Three protons and four neutrons in the 0g9/2 shell with a schematic force: bounds on the lowest I = 41/2, T = 1/2 level

Three protons and four neutrons occupy one j = 9/2 orbit, a finite basis of 20 states. In MeV,
H = 2 n₁ + 3 n₂ − 3 n₃ − n₄ + 2 n₅ − 3 n₆ − n₇ − 2 n₉,
where n_J counts the pairs of angular momentum J = 0, …, 9 (isospin 1 for even J, 0 for odd). Bound E, the lowest of the two levels with total spin I = 41/2 and isospin T = 1/2.

Bounds are rounded outwards (lower ones down, upper ones up), and the certificate's collected terms down. Gaps and percentages come from the printed numbers.

⟨H⟩ depends only on the mean n_J ≥ 0, so minimizing it under any conditions that every state obeys bounds E from below. There are 7·6/2 = 21 pairs, so E ≥ 21·(−3) = −63. Written as a sum over pairs, T² fixes Y = n₀ + n₂ + n₄ + n₆ + n₈ at T(T + 1)/2 + 3·7·5/8 = 27/2. Likewise I² fixes X = 2 n₁ + 6 n₂ + 12 n₃ + 20 n₄ + 30 n₅ + 42 n₆ + 56 n₇ + 72 n₈ + 90 n₉ at I(I + 1) + 7·5·j(j + 1) = 1763/4 + 3465/4 = 1307. These sum rules give −49.00, at n₆ = 34/3, n₈ = 13/6 and n₉ = 15/2.

The square of the rank-k multipole operator (k = 2, …, 9) can't be negative. Recoupled into pairs, it is G_k = 7 + 2 Σ R_k(J) n_J ≥ 0, with R_k(J) = −10(−1)^J{9/2 9/2 J; 9/2 9/2 k} (a 6j symbol). The isovector one (k ≥ 1) is G′_k = 21 + 2 (Σ_(J even) − 3 Σ_(J odd)) R_k(J) n_J ≥ 0. The SO(5) quasi-spin Casimir gives n₀ = [(7 − v)(19 − v)/4 + t(t + 1) − 3/4]/10 at seniority v and reduced isospin t. State counting allows (v, t) = (7, 1/2), so n₀ = 0.

Of these 18 inequalities the minimum violates three. Each step imposes the violated one that raises the bound most. Bounds come from the unrounded minima.
1. G′₂ = 21 + (66 n₀ − 174 n₁ + 43 n₂ − 69 n₃ + n₄ + 57 n₅ − 32 n₆ + 96 n₇ − 12 n₈ − 108 n₉)/33 is −15.3 there. Imposing G′₂ ≥ 0 gives E ≥ −39.19, at n₆ = 8.805, n₇ ≈ 2.23, n₈ = 4.695 and n₉ ≈ 5.27. In its place, G′₁ (which was −17) would give −39.68 and G₆ (which was −2.9) would give −43.57.
2. G′₁ = 21 − (198 n₀ − 570 n₁ + 174 n₂ − 450 n₃ + 118 n₄ − 234 n₅ + 30 n₆ + 78 n₇ − 90 n₈ + 486 n₉)/99 is −5.0 there. Imposing G′₁ ≥ 0 gives E ≥ −36.76, at n₃ ≈ 0.483, n₆ ≈ 7.77, n₇ ≈ 2.04, n₈ ≈ 5.73 and n₉ ≈ 4.98.
Now all 18 hold. For a certificate, subtract the conditions with rounded multipliers, collect terms, and give all 21 pairs the lowest coefficient:
H ≥ H − 0.2534 G′₂ − 0.484 G′₁ + 0.1972 (Y − 27/2) − 0.07533 (X − 1307)
≥ 80.3087 + 0.6584 n₀ + 0.3987 n₁ + 3.2656 n₂ − 5.5742 n₃ − 1.7402 n₄ − 1.8416 n₅ − 5.5743 n₆ − 5.5744 n₇ − 5.5745 n₈ − 5.5744 n₉
≥ 80.3087 − 21·5.5745 ≥ −36.76.
Leaving out one group at a time, the linear program falls to −43.31 without the G′_k, and can spare seniority, the even-rank G_k or the odd-rank G_k.

Trial states in this sector bound E from above. One of greatest G₂, with n_J ≈ 0, 0, 0.71, 0.38, 1.33, 0.63, 3.22, 1.77, 8.24, 4.72, gives E ≤ −19.96. The best I = 41/2, T = 1/2 vector in 5 determinants (9 ms), with n_J ≈ 0, 0, 0.10, 0.31, 1.92, 0.74, 3.32, 1.95, 8.17, 4.51, gives E ≤ −22.00. The best vector's excess of 14.76 MeV over −36.76 comes from the certificate's terms (multiplier times value in the unrounded state), led by 3.8343·1.92 for n₄ (49.9%), 3.7329·0.735 for n₅ (18.6%), 0.484·4.44 for G′₁ (14.6%), 0.2534·6.54 for G′₂ (11.2%) and 8.8401·0.0956 for n₂ (5.7%).

For O of the form a†a†a† (T1) or a†a†a (T2), the three-body terms of O†O + OO† ≥ 0 cancel, which leaves 49 matrix conditions on the n_J, of size ≤ 10. Step 2 violates 14, above all T2 at rank 5/2 and isospin 1/2. That one implies 101 n₀ − 14 n₁ + 3 n₂ − 34 n₃ + 61 n₄ + 101 n₅ − 30 n₆ + 64 n₇ + n₈ − 18 n₉ ≥ 0, where step 2 has −203, and this cut alone gives −31.31. With all 49, a minimum (uncertified) has n_J ≈ 0, 0.00, 0.00, 0.12, 0.89, 0.60, 5.62, 2.35, 7.00, 4.43.
conditions | E ≥ | gap | time
sum rules | −49.00 | 463% | <1 ms
linear program | −36.76 | 253% | 1 ms
+ T1 | −35.39 | 230% | 20 ms
+ T2 | −28.11 | 105% | 50 ms
Gaps to the upper bound are shares of the 5.83 MeV of binding below −16.17, the mean energy of all T = 1/2 states. So −28.11 ≤ E ≤ −22.00 MeV, with the lower bound from the T2 row, whose own certificate isn't printed.

For 7 nucleons and I = 41/2, each isospin has its own value of Y, and so its own two lower bounds and upper bound:
T | levels | linear program | + T1, T2 | E ≤
1/2 | 2 | −36.76 | −28.11 | −22.00
3/2 | 1 | −35.66 | −25.46 | −20.04
The best trial state has T = 1/2, but these figures don't exclude T = 3/2 as the lowest.